The magnetization curve of a spin-(1, ½) Heisenberg strip with two sites and five squares per cell

Each cell n ∈ ℤ has spins aₙ and bₙ of lengths 1 and ½ (ħ = 1), and

H = H₀ − h Sᶻ_total, with H₀ = Σₙ [aₙ·bₙ + aₙ·aₙ₊₁ + bₙ·bₙ₊₁ + bₙ·aₙ₊₂].

Bound M, the ground state's Sᶻ per cell, for h ≥ 0.

Bounds on energies, M and h are rounded outwards (lower ones down, upper ones up). Widths come from the printed bounds.

Let e(h) be the ground-state energy per cell. At h = 4, the translates of

K = a₂·b₂ + a₂·a₃ + b₁·b₂ + b₁·a₃ − 2 aᶻ₂ − 2 aᶻ₃ − 2 bᶻ₁ − 2 bᶻ₂

add up to H. The lowest sectors of K begin at −3.75 for total Sᶻ = 0 (10 states), −4.75 for 1 (8), −4.75 for 2 (4) and −3.75 for 3 (1). So e(4) ≥ −4.75.

Below, L ≤ e comes in the same way from clusters of up to nine spins, with optimized weights. These are separate certificates, which are not printed, and L(4) = −4.52 improves on the bound from K. A matrix-product state with ⟨H₀⟩ ≤ ε and magnetization m (both rounded safely) gives e ≤ U = ε − hm, rounded up. Reversing all spins shows that M ≥ 0 for h > 0. A ground state at h is a trial state at h′, so (h′ − h)M ≤ U(h) − L(h′), and the best h′ on each side gives the last column. A cluster certificate proves M = 1.5 for h > 6.001.

h | ε | m | U | L | proved M
0 | −2.8274 | 0 | −2.8274 | −2.938 | within ±0.19
0.5 | −2.8088 | 0.0644 | −2.841 | −2.957 | 0 to 0.28
1 | −2.7323 | 0.1655 | −2.8978 | −3.017 | 0 to 0.39
1.5 | −2.5932 | 0.2766 | −3.0081 | −3.12 | 0.05 to 0.49
2 | −2.3902 | 0.3925 | −3.1752 | −3.278 | 0.15 to 0.61
2.5 | −2.1212 | 0.512 | −3.4012 | −3.492 | 0.28 to 0.71
3 | −1.7843 | 0.6345 | −3.6878 | −3.777 | 0.40 to 0.84
3.5 | −1.379 | 0.7592 | −4.0362 | −4.107 | 0.54 to 0.95
4 | −0.9043 | 0.8857 | −4.4471 | −4.52 | 0.68 to 1.06
4.5 | −0.3558 | 1.0147 | −4.9219 | −4.977 | 0.81 to 1.18
5 | 0.2692 | 1.1463 | −5.4623 | −5.51 | 0.97 to 1.29
5.5 | 0.9744 | 1.2806 | −6.0689 | −6.108 | 1.11 to 1.37
6 | 2.25001 | 1.5 | −6.74999 | −6.75001 | 1.28 to 1.5
6.5 | 2.25 | 1.5 | −7.5 | −7.5 | 1.5

The trial magnetization rises at every step of this grid until it saturates.

At h = 3, the rows 2 and 4 give (−3.278 + 3.6878)/1 ≤ M ≤ (−3.6878 + 4.52)/1. That interval depends on the cluster (a run of sites in the order a₁, b₁, a₂, …) as follows.

best of up to three clusters of each length, by the sum of both L | L(2) | L(4) | M(3) | width, as a part of saturation | time
b₁…a₃ | −3.75001 | −4.75 | 0 to 1.07 | 71% | 0.06 s
a₁…a₃ | −3.554 | −4.691 | 0.13 to 1.01 | 59% | 0.09 s
b₁…a₄ | −3.398 | −4.633 | 0.28 to 0.95 | 45% | 0.2 s
a₁…a₄ | −3.353 | −4.554 | 0.33 to 0.87 | 36% | 0.7 s
b₁…a₅ | −3.297 | −4.524 | 0.39 to 0.84 | 30% | 1 s
first table (up to 9 spins) | −3.278 | −4.52 | 0.40 to 0.84 | 29% | 6 s

The rounded table can't prove an exactly flat plateau, but it limits how wide one can be. A state of magnetization M has ⟨H₀⟩ ≥ L + hM for every row of the first table. To be a ground state it must lie at or below every trial energy, which is possible only between the fields listed here for chosen values of M.

M | ⟨H₀⟩ ≥ | lowest h | highest h
0 | −2.938 | 0 | (−2.7323 + 2.938)/0.1655 ≤ 1.25
1/2 | −2.242 | (−2.242 + 2.5932)/(0.5 − 0.2766) ≥ 1.57 | (−1.379 + 2.242)/(0.7592 − 0.5) ≤ 3.33
1 | −0.477 | (−0.477 + 1.379)/(1 − 0.7592) ≥ 3.74 | (0.2692 + 0.477)/(1.1463 − 1) ≤ 5.11